Weighted clusters for a compass-type model on the face-centred cubic lattice, K = (−1, −1)

Spins 1/2 with Pauli matrices σ = (X, Y, Z) sit on the infinite face-centred cubic lattice. Its 3D cell has one site (A), and A(1,0,0) is A shifted by (1,0,0) cells. Each cell's six bonds form two symmetry classes:
class 1, K₁ = −1: x-bonds A–A(1,0,0), A–A(0,1,0), A–A(1,0,1), A–A(0,1,1) (making a connected net)
class 2, K₂ = −1: y-bond A–A(0,0,1); z-bond A–A(1,−1,0) (making sheets)
H = Σ K σᵞᵢσᵞⱼ counts each bond once. Here γ is the bond's own axis. Bound the ground-state energy per site, e.

Bounds are rounded outwards (lower ones down, upper ones up), and a tiny safety margin can shift even round values. Gaps and percentages come from the printed numbers.

Let k₁, k₂ be the means of ⟨σᵞσᵞ⟩ over each class. Then e = −4k₁ − 2k₂. A symmetry that permutes the bonds' axes permutes X, Y and Z with them, by a rotation that includes time reversal if the permutation is odd. A site's half of its bonds splits by axis into anticommuting sums, with norms (4, 1, 1) at A. Their squares add, so e ≥ −√(4² + 1² + 1²) ≥ −4.2427.

Any state bounds e from above. These repeat a unit along the given cell vectors, perhaps with commuting or disjoint gates on top, so that interval arithmetic can evaluate them on the infinite lattice.
optimized unit | repeated by | e ≤
one unentangled spin | (1,0,0) (0,1,0) (0,0,1) | −4 + 10⁻⁶
one spin with 6 commuting gates exp(−iθSᶻSᶻ), one a bond, in local axes | (1,0,0) (0,1,0) (0,0,1) | −4.0621
one 16-site cluster | (2,1,1) (2,−2,0) (1,0,3) | −4.0312
one 16-site cluster joined by four 4-site gates | (2,1,1) (2,−2,0) (1,0,3) | −4.0435

For Anderson's cluster bound, spread one cell's total couplings, −4 for k₁ and −2 for k₂, over the matching terms in a cluster, to make an operator W. Averaged over its symmetry copies, ⟨W⟩ = e in the ground state, so e ≥ λ for its lowest eigenvalue λ. The weights can be tuned, and other terms added with weights that cancel over equivalent places, since neither changes that average. These are six of 50 clusters tried with tuned weights, each the best trade-off of bound and simplicity in its size range, except V, picked as a weaker contrast:
I, a triangle with two of its 22 neighbours: A, A(0,−1,0), A(0,0,1), A(0,−1,1), A(0,−1,−1)
II, A with six of its twelve neighbours: A, A(−1,0,0), A(0,−1,0), A(−1,0,−1), A(0,−1,−1), A(0,0,−1), A(1,−1,0)
III, A with eight of its twelve neighbours: A, A(−1,0,0), A(0,−1,0), A(−1,0,−1), A(0,−1,−1), A(0,0,−1), A(1,−1,0), A(0,0,1), A(−1,1,0)
IV, A with ten of its twelve neighbours: A, A(−1,0,0), A(0,−1,0), A(−1,0,−1), A(0,−1,−1), A(0,0,−1), A(1,−1,0), A(0,0,1), A(−1,1,0), A(0,1,0), A(1,0,1)
V, A with eight of its twelve neighbours and two further sites: A, A(1,0,0), A(−1,0,0), A(0,1,0), A(0,−1,0), A(1,0,1), A(−1,0,−1), A(0,1,1), A(0,−1,−1), A(1,1,1), A(−1,−1,−1)
VI, A with its twelve neighbours: A, A(0,0,1), A(0,0,−1), A(1,−1,0), A(−1,1,0), A(1,0,0), A(−1,0,0), A(0,1,0), A(0,−1,0), A(1,0,1), A(−1,0,−1), A(0,1,1), A(0,−1,−1)

The table has certified lower bounds on e, with the number of free weights in brackets. The gap is from a row's best bound to the best trial state's energy, relative to that energy's magnitude, 4.0621.
cluster | sites | bonds by class | equal weights | tuned weights | added pair terms | added four-site terms | gap | seconds
I | 5 | 4+3 | −4.2213 | −4.2152 (2) | −4.1591 (7) | −4.1541 (13) | 2.3% | 0.1
II | 7 | 8+6 | −4.1564 | −4.1307 (6) | −4.1307 (24) | not run | 1.7% | 0.2
III | 9 | 12+8 | −4.1265 | −4.0925 (2) | −4.0703 (8) | −4.0698 (77) | 0.19% | 4
IV | 11 | 18+8 | −4.1570 | −4.0920 (6) | −4.0701 (30) | not run | 0.20% | 4
V | 11 | 16+8 | −4.2427 | −4.2427 (1) | −4.1306 (4) | −4.1306 (21) | 1.7% | 2
VI | 13 | 24+12 | −4.1386 | −4.0916 (2) | −4.0699 (8) | not run | 0.19% | 5
On III, tuned weights close 53% of the gap from −4.1265, added pair terms 34% and added four-site terms 0.78%. The 9 sites of III beat the 11 of V by 0.0608.

Number the sites of III from 1 to 9. Each row's terms share its weight evenly.
for | terms | equal weight | mean in a ground state of that W | tuned weight
k₁ | 1–2, 1–3, 1–4, 1–5 | −4/3 | 0.952 | −3.6
k₁ | 2–8, 2–9, 3–7, 3–8, 4–6, 4–9, 5–6, 5–7 | −8/3 | 0.975 | −0.4
k₂ | 1–6, 1–7, 1–8, 1–9 | −1 | 0.128 | −1.3
k₂ | 2–3, 2–4, 3–5, 4–5 | −1 | 0.128 | −0.7
Equal weights let k₁ be 0.952 on 1–2 but 0.975 on the equivalent 2–8. Tuning gives these two terms the weights −0.90 and −0.050, and both means become 0.974 in a mixture of the tuned W's lowest states. With these rounded weights, interval Cholesky factorization proves W ≥ −4.0928, so e ≥ −4.0928. The table's −4.0925 comes from a separate certificate, with the weights tuned to seven decimals.

That optimum still tells apart operators that the lattice makes equivalent. Added terms equalize the set below, the best of up to four tried, using one of the six further free weights.
added terms | mean beforehand | weight
X₁X₇, X₁X₈, X₁X₆, X₁X₉ | 0.975 | −1.8
X₂X₃, X₂X₄, X₄X₅, X₃X₅ | 0.990 | 1.8
The four earlier weights are now −5.4, 1.4, −1.7, −0.3. With this rounding, W ≥ −4.0712, so e ≥ −4.0712, a gain of 0.0216. The table's −4.0703 comes from a separate certificate, with all eight free weights tuned to seven decimals.

The best lower bound is the table's entry for III with added four-site terms, whose certificate isn't printed. So −4.0698 ≤ e ≤ −4.0621, which is 0.0621 to 0.0698 below the unentangled state's −4. Diagonalizing 15 sites with periods (2,1,2) (2,−1,−1) (1,−2,1) gives an uncertified −4.0647.
uncertified mean | optimum of cluster III | best trial state | difference × coefficient in e
k₁ | 0.9805 | 0.9847 | −0.0168
k₂ | 0.0740 | 0.0618 | 0.0244
The last column adds up to 0.0076, which differs from cluster III's gap of 0.0077 owing to rounding.

Retuning cluster IV, without added terms, at other values of K₂ gives these bounds, beside its uncertified means:
K₂ | e ≥ | k₁ | k₂
−1.75 | −4.3065 | 0.91 | 0.19
−1.5 | −4.2185 | 0.94 | 0.16
−1.25 | −4.1476 | 0.96 | 0.13
−0.75 | −4.0505 | 0.99 | 0.07
−0.5 | −4.0219 | 0.99 | 0.04
0 | −4.0001 | 1.00 | 0.00
Used as a trial state at another K₂, the original ground state has energy e + (2k₂)(K₂ + 1), which can't be below that row's bound. Since e ≤ −4.0621, K₂ = −0.5 gives k₂ ≥ (−4.0219 + 4.0621)/1 ≥ 0.040 and K₂ = −1.5 gives k₂ ≤ (−4.2185 + 4.0621)/(−1) ≤ 0.157.